Bounds on the lowest ²B₂u and ⁴B₁g levels of He₂H₂³⁺ (75° rhombus, R = 1.5 bohr)

Three electrons move in the continuum around fixed nuclei: H(1), He(1), H(2) and He(2) go round a rhombus of side R, whose angle at H(1) is 75°, where R = 1.5. In atomic units Ĥ = h₁ + h₂ + h₃ + 1/r₁₂ + 1/r₁₃ + 1/r₂₃, with h = −∇²/2 − 1/r_H(1) − 2/r_He(1) − 1/r_H(2) − 2/r_He(2). Energies omit the nuclear repulsion, 4·2/1.5 + 4/1.826 + 1/2.38 ≈ 7.944. The point group is D2h, with H(1) at (1.19, 0, 0), He(1) at (0, 0.91, 0), H(2) at (−1.19, 0, 0) and He(2) at (0, −0.91, 0). In each of the sectors ²B₂u (transforming like y) and ⁴B₁g (transforming like xy), the levels are E₀ ≤ E₁ ≤ …, with each multiplet counted once. Enclose E₀.

Bounds are rounded outwards (lower ones and ρ down, upper ones up). Percentage gaps come from the printed numbers.

The simplest bound unites the centres. With the hydrogen-like g_A = −∇²/2 − 6/r_A, h = (1/6)g_H(1) + (1/3)g_He(1) + (1/6)g_H(2) + (1/3)g_He(2), so dropping the repulsion and filling each g's shells gives at least −40.5 for doublets (1s² 2s) and −27 for quartets (1s 2s 2p). The states of h below −0.83 are counted by the eigenvalues above 1 of its Birman–Schwinger kernel. Expanding that in 2024 Sturmians, with a bound on the rest, shows that eigenvalue number 30 is at most 0.973, so there are only 29: 7×ag + 5×b₂u + 5×b₃u + 5×b₁u + 2×b₁g + 2×b₃g + 2×b₂g + au. Gaussian orbitals |i⟩ approximate those, and 3×ag + b₃u + 2×b₂u + b₁g + b₃g + b₂g more allow for correlation. Bounds on their residuals prove h ≥ Σ eᵢ|i⟩⟨i| − 0.83(1 − P), where P projects on all 38. These are the main ones used below, with their radius about the centre of charge, their mean inverse distance from each kind of centre (which shows where they sit) and their e:

orbital | √⟨r²⟩ | ⟨1/r_H(1)⟩ | ⟨1/r_He(1)⟩ | e
1ag | 1.05 | 0.76 | 1.24 | −4.791
1b₂u | 1.21 | 0.65 | 1.41 | −4.089
1b₃u | 1.46 | 0.99 | 0.69 | −3.143
1b₁u | 1.60 | 0.60 | 0.67 | −2.587
2ag | 1.6 | 0.87 | 0.84 | −2.528
3ag | 2.2 | 0.52 | 0.61 | −2.135
1b₁g | 2.0 | 0.57 | 0.60 | −1.946
2b₂u | 2.6 | 0.41 | 0.56 | −1.763
2b₃u | 3.0 | 0.47 | 0.40 | −1.532
3b₃u | 2.8 | 0.46 | 0.44 | −1.231
4b₃u | 3.4 | 0.35 | 0.34 | −1.074

Without repulsion a configuration has its bare energy, the sum of its e. Bazley's projection restores part of the repulsion: by Cauchy–Schwarz, 1/r₁₂ is at least the operator that is (Q r₁₂ Q)⁻¹ on a set Q of orbital pairs and 0 elsewhere. One use of it is to split Ĥ into pairs, as half the sum of hᵢ + hⱼ + 2/rᵢⱼ. Each term is then above −7.736 (³B₂u) as a triplet and −8.034 (¹Ag) as a singlet. That gives (3/4)(−7.736 − 8.034) ≥ −11.828 for doublets, which have on average 3/2 pairs of each kind, and (3/2)(−7.736) ≥ −11.604 for quartets, whose three pairs are all triplets. With the three projected repulsions kept together, a state with an electron outside P is only known to lie above the other two electrons' bound plus that electron's −0.83. That is a ceiling on the bounds, at −8.748 − 0.83 = −9.578 for doublets and −8.297 − 0.83 = −9.127 for quartets. With all pairs in Q, the sectors with the lowest bounds are:

sector | lowest configuration | bare | configurations | E₀ ≥
²B₂u | (1ag)² 1b₂u | −4.791 − 4.791 − 4.089 = −13.671 | 2431 | −11.400
²Ag | 1ag (1b₂u)² | −4.791 − 4.089 − 4.089 = −12.969 | 2514 | −10.736
²B₃u | (1ag)² 1b₃u | −4.791 − 4.791 − 3.143 = −12.725 | 2366 | −10.671
²B₁u | (1ag)² 1b₁u | −4.791 − 4.791 − 2.587 = −12.169 | 2281 | −10.188
²B₁g | 1ag 1b₂u 1b₃u | −4.791 − 4.089 − 3.143 = −12.023 | 2283 | −10.159
⁴B₁g | 1ag 1b₂u 1b₃u | −4.791 − 4.089 − 3.143 = −12.023 | 1086 | −10.266
⁴B₃g | 1ag 1b₂u 1b₁u | −4.791 − 4.089 − 2.587 = −11.467 | 1044 | −9.765
⁴B₂u | 1ag 1b₂u 2ag | −4.791 − 4.089 − 2.528 = −11.408 | 1086 | −9.726
⁴B₃u | 1ag 1b₂u 1b₁g | −4.791 − 4.089 − 1.946 = −10.826 | 1072 | −9.285
⁴Ag | 1ag 1b₂u 2b₂u | −4.791 − 4.089 − 1.763 = −10.643 | 1072 | −9.258

The next bare energies in ²B₂u are 1ag 1b₂u 2ag at −11.408, (1ag)² 2b₂u at −11.345 and 1ag 1b₂u 3ag at −11.015. The next bare energies in ⁴B₁g are 1ag 1b₂u 2b₃u at −10.412, 1ag 1b₂u 3b₃u at −10.111 and 1ag 1b₂u 4b₃u at −9.954. With Q limited to pairs of the lowest orbitals (27 s in all), the ceiling and the first two levels' bounds are:

orbitals | ²B₂u ceiling | E₀ ≥ | E₁ ≥ | ⁴B₁g ceiling | E₀ ≥ | E₁ ≥
2 | −9.642 | −11.581 | −10.869 | −9.170 | −11.484 | −9.873
3 | −9.636 | −11.573 | −10.869 | −9.170 | −10.382 | −9.873
4 | −9.632 | −11.569 | −10.869 | −9.170 | −10.382 | −9.873
6 | −9.611 | −11.515 | −10.545 | −9.152 | −10.354 | −9.855
9 | −9.609 | −11.492 | −10.064 | −9.147 | −10.325 | −9.850
13 | −9.606 | −11.487 | −9.990 | −9.146 | −10.314 | −9.548
29 | −9.599 | −11.467 | −9.749 | −9.141 | −10.299 | −9.153
33 | −9.584 | −11.437 | −9.728 | −9.133 | −10.285 | −9.143
38 | −9.578 | −11.400 | −9.711 | −9.127 | −10.266 | −9.131

For a normalized ψ of K symmetrized correlated Gaussians, λ = ⟨Ĥ⟩ is an upper bound and r = (Ĥ − λ)ψ is the residual. If λ < ρ ≤ E₁, then (Ĥ − E₀)(Ĥ − ρ) ≥ 0, which gives Temple's E₀ ≥ λ − ‖r‖²/(ρ − λ). Even with half its kinetic energy, h is certified to stay above −7.1. So with T the electrons' kinetic energy and any s > 0, Ĥ + c ≥ (T + s)/2 for c = 21.3 + s/2. Dividing the product by Ĥ + c discounts the residual's short wavelengths, and gives the weighted bound E₀ ≥ λ − μ(ρ + c)/(ρ − λ) for a certified μ ≥ 2⟨r|(T + s)⁻¹|r⟩. Both norms are rounded up far enough to cover the rounding of λ.

²B₂u has ρ = −9.711, s = 5 and c = 23.8:

K | λ | ‖r‖² | μ | Temple's bound | weighted bound | seconds
2 | −11.073 | 10.8 | 0.303 | −19.01 | −14.208 | 0.2
4 | −11.212 | 8.58 | 0.159 | −16.93 | −12.705 | 0.4
8 | −11.264 | 5.92 | 0.0746 | −15.08 | −11.941 | 1
16 | −11.298 | 4.53 | 0.0310 | −14.16 | −11.574 | 2.5
32 | −11.3104 | 2.31 | 0.00980 | −12.76 | −11.3968 | 7.5
64 | −11.3140 | 1.32 | 0.00262 | −12.138 | −11.3371 | 31
128 | −11.31503 | 0.714 | 0.000674 | −11.761 | −11.32096 | 120

In the last row ρ − λ = 1.60403, so the weighted bound subtracts 0.000674·14.089/1.60403 ≤ 0.00593.

⁴B₁g has ρ = −9.131, s = 5 and c = 23.8:

K | λ | ‖r‖² | μ | Temple's bound | weighted bound | seconds
2 | −10.051 | 9.63 | 0.250 | −20.6 | −14.038 | 0.2
4 | −10.166 | 6.42 | 0.104 | −16.37 | −11.640 | 0.4
8 | −10.206 | 4.84 | 0.0482 | −14.71 | −10.864 | 1
16 | −10.227 | 3.10 | 0.0177 | −13.06 | −10.464 | 2.7
32 | −10.2348 | 1.72 | 0.00501 | −11.80 | −10.3014 | 8.5
64 | −10.2369 | 0.935 | 0.00128 | −11.083 | −10.2539 | 32
128 | −10.23739 | 0.457 | 0.000316 | −10.651 | −10.24158 | 120

In the last row ρ − λ = 1.10639, so the weighted bound subtracts 0.000316·14.669/1.10639 ≤ 0.00419.

Here are the lower bounds together. In brackets is each one's gap to the best upper bound, relative to the ionization energy (the ion's ground energy, from a separate trial function, less this level's upper bound: −8.717 + 11.315 = 2.598 for ²B₂u) and the mean electron repulsion (1.707 for ⁴B₁g).

method | ²B₂u | ⁴B₁g
united centres | −40.5 (1123%) | −27 (982%)
bare | −13.671 (91%) | −12.023 (105%)
pairs | −11.828 (20%) | −11.604 (80%)
Bazley, 38 orbitals | −11.400 (3.3%) | −10.266 (1.7%)
Temple | −11.761 (17%) | −10.651 (24%)
weighted | −11.32096 (0.23%) | −10.24158 (0.25%)
E₀ ∈ | [−11.32096, −11.31503] | [−10.24158, −10.23739]

⁴B₁g − ²B₂u is in [1.07345, 1.08357], and the first row whose bound on ⁴B₁g proves that order is "Bazley, 38 orbitals". Adding at least 7.943 for the centres puts ²B₂u above −3.378, at least 1.469 above separated ground-state He + He⁺ + H⁺ + H⁺ (at most −(2 − 5/16)² − 2 ≤ −4.847, by a screened 1s² trial function). Adding at least 7.943 for the centres puts ⁴B₁g above −2.299, at least 2.201 above separated ground-state He⁺ + He⁺ + H + H⁺ (−2 − 2 − 1/2 = −4.5). The lowest doublet is ²B₂u, as the same methods give ²Ag ≥ −10.736, ²B₃u ≥ −10.671, ²B₁u ≥ −10.188 and at least −10.159 in every other sector. The lowest quartet is ⁴B₁g, as the same methods give ⁴B₃g ≥ −9.765, ⁴B₂u ≥ −9.726, ⁴B₃u ≥ −9.285 and at least −9.258 in every other sector. The last trial functions have these means, which are not bounds (Σ runs over the electrons or their pairs, and equivalent centres are averaged):

state | kinetic energy | r₁₂ | Σ1/rᵢⱼ | Σ1/r_H(1) | Σ1/r_He(1)
²B₂u | 5.364 | 1.72 | 2.190 | 2.154 | 3.640
⁴B₁g | 5.566 | 1.98 | 1.707 | 2.320 | 3.217